Delsarte–Yudin and Cohn–Woo three-point bounds for 60 particles on the sphere S¹³ with the Coulomb repulsion 1/r

N = 60 classical particles lie on the unit sphere in ℝ¹⁴, and r is the chord between two. The energy E sums 1/r over all 1770 pairs, and E₀ is its minimum.

Bounds are rounded outwards (lower ones down, upper ones up). The percentages that pairs and triples leave or close come from the printed bounds.

With t = x·y = 1 − r²/2, a pair has f(t) = 1/(2 − 2t)^(1/2). The zonal polynomials of S¹³ are P₁ = t, P₂ = (14t² − 1)/13, P₃ = (16t³ − 3t)/13, P₄ = (96t⁴ − 32t² + 1)/65, … By the addition theorem, each structure factor S_k = 1 + (1/30) Σ_pairs P_k(t) is a sum of squares. For h = Σ c_k P_k,
E = 1800 c₀ − 30 h(1) + Σ_pairs (f − h) + 30 Σ_(k≥1) c_k S_k,
so E₀ ≥ 1800 c₀ − 30 h(1) if h ≤ f and c₁, c₂, … ≥ 0.

Where should h touch f? The uniform moments are ⟨t^j⟩ = 0, 1/14, 0, 3/224, … If S₁ to S_m vanished, a particle's 59 partners would have Σ t^j = 60⟨t^j⟩ − 1 = −1, 23/7, −1, −11/56, … up to j = m. Rule m, the Gauss or Radau quadrature for these sums, puts w partners at each root t of a polynomial. As f's derivatives are nonnegative, its Hermite interpolant there is an h ≤ f. Each has c_k ≥ 0, and proves E₀ ≥ 30 Σ w f. The last column is the rule's own 1 + Σ w P_(m+1)(t), which no real configuration can make negative. All entries are calculated from the unrounded t and w.
m | polynomial | t (w) | f(t) | lower bound | S_(m+1)
1 | 59t + 1 | −0.017 (59) | 0.7012 | 1241.1 | −3.5
2 | (t + 1)(203t − 8) | −1 (3.2), 0.039 (55.8) | 0.5000, 0.7215 | 1255.73 | −2.7
3 | 315t² + 91t − 16 | −0.412 (15.45), 0.123 (43.55) | 0.5950, 0.7552 | 1262.435 | 0.96
At m = 4 the rule needs w = −2.8 at t = −1. Rule 3 has S₅ = 1.5, S₆ = 0.97, S₇ = 0.81, S₈ = 1.0, S₉ = 1.1, and nothing negative up to k = 16, so by duality those degrees add nothing.

For an explicit h of degree 3, round the nodes to −0.4, −0.4, 0.1, 0.1 (doubled where h is tangent). Calculated unrounded and shown to 6 decimals, f's divided differences are
order 0: 0.597614, 0.597614, 0.745356, 0.745356
order 1: 0.213434, 0.295483, 0.414087
order 2: 0.164099, 0.237207
order 3: 0.146214
h = 0.597614 + 0.213434(t + 0.4) + 0.164099(t + 0.4)² + 0.146214(t + 0.4)²(t − 0.1)
= 0.706904 + 0.35641t + 0.266449t² + 0.146214t³
= 0.725936 + 0.383826 P₁ + 0.247417 P₂ + 0.118799 P₃.
Here f − h = (t + 0.4)²(t − 0.1)² f⁽⁴⁾(ξ)/24 ≥ 0, h(1) = 1.475978 and E₀ ≥ 1262.40.

Could real particles follow rule 3? Call its shells A, B. The polynomials ℓ_a = Σ ℓ_ak P_k that are 1 on shell a and 0 on the others are 0.2302 − 1.8678 P₁, 0.7698 + 1.8678 P₁. Sums of their products would be uniform averages, so a pair in shell c, at t, would carry 60 Σ ℓ_ak ℓ_bk P_k(t)/n_k − ℓ_a(1)δ_bc − ℓ_b(1)δ_ac triangles with the other sides a and b, where n_k = 1, 14 counts harmonics. The table uses the unrounded t and ℓ.
ab on c | Gram determinant | count
AA on A | 0.35 | 0.293
AB on A | 0.687 | 14.157
BB on A | 0.787 | 29.393
AA on B | 0.687 | 5.022
AB on B | 0.787 | 10.427
BB on B | 0.958 | 32.123
The counts aren't all integers. About one particle, each of its B partners would see others at azimuthal cosines −0.434 (×10.427), 0.11 (×32.123), so (from the unrounded values) their structure factors on S¹² would start 0, 0, 0.24, 1.07, 1.42, 0.93.

For three distinct particles x, y, z let u = x·y, v = x·z, p = y·z − uv and q = (1 − u²)(1 − v²). The zonal polynomials of the azimuths about x become Q₀ = 1, Q₁ = p, Q₂ = (13p² − q)/12, Q₃ = (5p³ − pq)/4, Q₄ = (85p⁴ − 30p²q + q²)/56, Q₅ = (323p⁵ − 170p³q + 15pq²)/168, … Averaged over triples, M_k[i, j] = 58⟨u^i v^j Q_k⟩ + ⟨u^(i+j) (1 − u²)^k⟩ is positive semidefinite, by the same addition theorem, and the Gram determinant requires q ≥ p². A semidefinite program adds this up to total degree D, and interval arithmetic verifies its bound.
D | moments | nearest shells t (w) with w > 0.06, uncertified | lower bound | seconds
6 | 22 | −0.41 (15.4), 0.12 (43.6) | no gain | 0.2
8 | 40 | −0.41 (15.4), 0.12 (43.6) | no gain | 0.6
10 | 66 | −0.41 (15.4), 0.12 (43.6) | no gain | 1.0
12 | 101 | −0.41 (15.4), 0.12 (43.6) | no gain | 1.5

The best of 1000 numerical descents has, numerically, 9 kinds of site, with t from −0.561 to 0.249. Its verified energy gives 1262.435 ≤ E₀ ≤ 1262.653. Random positions average 1291.27, so the correlation energy (the amount that the upper bound saves) is 28.62. Pairs alone leave 0.76% of the correlation energy. Triples close 0% of that at D = 6, 0% at D = 8, 0% at D = 10 and 0% at D = 12, leaving 0.76%.